The scattering length of the potential e^(−r) + 4e^(−5r) in the s wave, bounded by its Born series

In the continuum in three dimensions, H = −∇² + g v(r) (ħ = 1, mass ½), with v(r) = e^(−r) + 4e^(−5r). At zero energy and ℓ = 0 the radial function R approaches 1 − a/r. How tightly do N Born terms confine a at g = 4 and g = −1.22, and what changes with v multiplied by e^(−r)?

Bounds are rounded outwards (lower ones down, upper ones up), as is the limit on the eigenvalues x, but coefficients in formulas go to the nearest. Percentages, except shares of μ, come from the printed numbers.

Expand r R = Σ(−g)ⁿfₙ from the free solution f₀ = r. Later orders are bounded and solve −fₙ₊₁″ = v fₙ with fₙ₊₁(0) = 0. Then a = m₀g − m₁g² + m₂g³ − …, with mₙ = fₙ₊₁(∞).

v f₀ = r e^(−r) + 4r e^(−5r)
f₁ = 258/125 − (2 + r)e^(−r) − (8/125 + 4r/25)e^(−5r)
m₀ = 258/125 = 2.064
v f₁ = 258e^(−r)/125 − (2 + r)e^(−2r) + 1032e^(−5r)/125 − (1008/125 + 104r/25)e^(−6r) − (32/125 + 16r/25)e^(−10r)
f₂ = 93007/67500 − 258e^(−r)/125 + (3/4 + r/4)e^(−2r) − 1032e^(−5r)/3125 + (886/3375 + 26r/225)e^(−6r) + (12/3125 + 4r/625)e^(−10r)
m₁ = 93007/67500 ≈ 1.377881
m₂ ≈ 1.015062, m₃ ≈ 0.7598876, m₄ ≈ 0.5707021, m₅ ≈ 0.4289160, m₆ ≈ 0.3224053

These are moments of a positive measure μ on the eigenvalues x of the Birman–Schwinger kernel K = √v (−∇²)⁻¹ √v, and a = ∫ g dμ/(1 + gx). Here Tr K = 29/25 = 1.16 and Tr K² = 6769/11250 ≈ 0.60169, which exceeds each x², so 0 < x < 1/1.28. For g > −1.28, Jensen's inequality for dμ shows that (258g/125)/(1 + 93007g/139320) is below a for repulsion and above it for attraction. For x dμ it gives a ≤ 258g/125 − (93007g²/67500)/(1 + 0.736683g). For (1 − 1.28x)dμ, whose mean is (m₁ − 1.28m₂)/(m₀ − 1.28m₁) ≈ 0.261733, it gives a ≥ 0.451609g/(1 + 0.261733g) + 1.61239g/(1 + 25g/32). With m₀m₂ − m₁² ≈ 0.19653, m₀m₃ − m₁m₂ ≈ 0.16977 and m₁m₃ − m₂² ≈ 0.016683, the two-point Gauss rule sharpens the first formula to (258g/125 + 0.405090g²)/(1 + 0.863843g + 0.0848889g²). Decimals are shown rounded, while these formulas, the Born sums and the bounds use unrounded ones. The tables use such rules for N moments, fixing nodes at the ends of the range as needed (Radau, Lobatto), and gaps are relative to a as found by direct integration.

At g = 4 the series diverges, its radius being below m₀/m₁ ≈ 1.498:
N | Born sum | lower | upper | gap
1 | 8.256 | 2.00 | 8.26 | 246%
2 | −13.79 | 2.24 | 2.92 | 27%
3 | 51.17 | 2.446 | 2.68 | 9.2%
4 | −143.4 | 2.534 | 2.610 | 3.0%
5 | 441.0 | 2.5383 | 2.5473 | 0.35%
6 | −1316 | 2.54532 | 2.5468 | 0.058%
7 | 3966 | 2.545355 | 2.545452 | 0.0038%
Direct integration (uncertified) gives 2.545440, so the upper bound has 85% of the slack at N = 4.

At g = −1.22 the sector has no bound state, since 1.22 < 1.28:
N | Born sum | lower | upper | gap
1 | −2.518 | −53.8 | −2.5 | 192%
2 | −4.569 | −46.3 | −13.5 | 123%
3 | −6.412 | −42.8 | −22.7 | 75%
4 | −8.096 | −39.4 | −26.43 | 49%
5 | −9.638 | −30.2 | −26.675 | 13%
6 | −11.05 | −27.03 | −26.69314 | 1.3%
7 | −12.35 | −26.704 | −26.693660 | 0.039%
Direct integration (uncertified) gives −26.693679, so the four-term sum misses by 70% and the Gauss rule by 0.99%.

With v multiplied by e^(−r):
v f₀ = r e^(−2r) + 4r e^(−6r)
f₁ = 31/108 − (1/4 + r/4)e^(−2r) − (1/27 + r/9)e^(−6r)
m₀ = 31/108 ≈ 0.2870370
v f₁ = 31e^(−2r)/108 − (1/4 + r/4)e^(−4r) + 31e^(−6r)/27 − (28/27 + 10r/9)e^(−8r) − (4/27 + 4r/9)e^(−12r)
f₂ = 113/1944 − 31e^(−2r)/432 + (3/128 + r/64)e^(−4r) − 31e^(−6r)/972 + (71/3456 + 5r/288)e^(−8r) + (1/648 + r/324)e^(−12r)
m₁ = 113/1944 ≈ 0.05812757
m₂ ≈ 0.01323803, m₃ ≈ 0.003076958
Now Tr K = 13/36 ≈ 0.36111 and Tr K² = 151/2592 ≈ 0.058256, so 0 < x < 1/4.1. For g > −4.1, 0.0720806g/(1 + 0.0790667g) + 0.214956g/(1 + 10g/41) ≤ a ≤ 31g/108 − (113g²/1944)/(1 + 0.227741g). At g = 4 that is 0.6542 ≤ a ≤ 0.6615, around the integrated 0.65784, a gap of 1.1% instead of 9.2%. The Gauss rule (31g/108 + 0.0193990g²)/(1 + 0.270093g + 0.00857662g²) gives a ≥ 0.65770. Numerically, the largest x is 1/4.279 instead of 1/1.330, and its share of μ 84% instead of 87%.